A Delsarte–Yudin test of the axes through a cyclic code of length 60 and dimension 10 over GF(2) as a ground state of 1/(r² + 1) on ℝP⁵⁹

N = 1024 undirected axes in ℝ⁶⁰ act as classical particles. Two at an angle θ have the distance r = sin θ. The energy E sums 1/(r² + 1) over all 523776 pairs, and E₀ is its minimum. The candidate is the axes through the sequences of length 60 over GF(2) that obey the linear recurrence with characteristic polynomial z¹⁰ + z⁹ + z³ + z² + 1, with each symbol replaced by ±1 and the whole vector normalized.

Bounds are rounded outwards (lower ones down, upper ones up). Unlike other decimals, differences from a bound (also as percentages) use its printed value.

Words that differ in w places have the inner product 1 − (1/30)w. The code is linear, and listing it gives each word's partners as 18 at w = 20, 120 at w = 24, 180 at w = 28, 384 at w = 30, 195 at w = 32, 90 at w = 36, 36 at w = 40. For axes these inner products are squared.

With t = cos²θ, a pair has f(t) = 1/(2 − t). The zonal polynomials of ℝP⁵⁹ are P₁ = (60t − 1)/59, P₂ = (3968t² − 372t + 3)/3599, P₃ = (95744t³ − 21120t² + 960t − 5)/75579, … Decimals are calculated from unrounded values, and then rounded.
t | partners n | f | P₁ | P₂ | P₃
0 | 384 | 1/2 | −1/59 | 3/3599 | −5/75579
1/225 | 375 | 225/449 | −11/885 | 0.00039596 | −1.5112×10⁻⁵
1/25 | 210 | 25/49 | 7/295 | −3457/2249375 | 7.5889×10⁻⁵
1/9 | 54 | 9/17 | 17/177 | 863/291519 | −0.00036701
So E/N = ½ Σ n f = 27551625/106862. The candidate's structure factors S_k = 1 + Σ n P_k are S₁ = 0, S₂ = 1.3057, S₃ = 0.96505, so it's a 1-design. Any configuration's S_k are sums of squares, and for h = Σ c_k P_k,
2E/N = 1024c₀ − h(1) + Σ n (f − h) + Σ_(k≥1) c_k S_k.
A bound needs h ≤ f and c₁, c₂, … ≥ 0.

Interpolating f at its own 0, 1/225, 1/225, 1/25, 1/25, 1/9, 1/9 gives Newton coefficients 1/2, 225/898, 50625/403202, 0.064059905, 0.032683625, 0.017303095, 0.0091604623, and h = 0.50427163 + 0.25806042 P₁ + 0.12727717 P₂ + 0.0606236 P₃ + 0.027829698 P₄ + 0.01179748 P₅ + 0.0035287151 P₆. It proves E₀/N ≥ 257.6903, and misses the candidate by (c₂S₂ + c₃S₃ + c₄S₄ + c₅S₅ + c₆S₆)/2 ≈ 0.134.

With S₁ = 0 the 1023 partners have the mean t = 241/15345, so Jensen's inequality suggests a tangent nearby. At t = 1/50, f = 50/99 and f′ = 2500/9801, so the tangent is h = 14825/29403 + (7375/29403) P₁. The slack f − h = (2500/9801)(t − 1/50)²/(2 − t) is nonnegative on [0, 1). Hence E₀/N ≥ (1024c₀ − h(1))/2 = (1024 × 14825/29403 − 7400/9801)/2, and
257.7730 ≤ E₀/N ≤ 257.8244.

These bounds differ by 0.0514, which is 46% of the 0.111 saved over random positions. Of the slack, 19.1% comes from t = 0, 11.3% from t = 1/225, 10.6% from t = 1/25 and 59.0% from t = 1/9.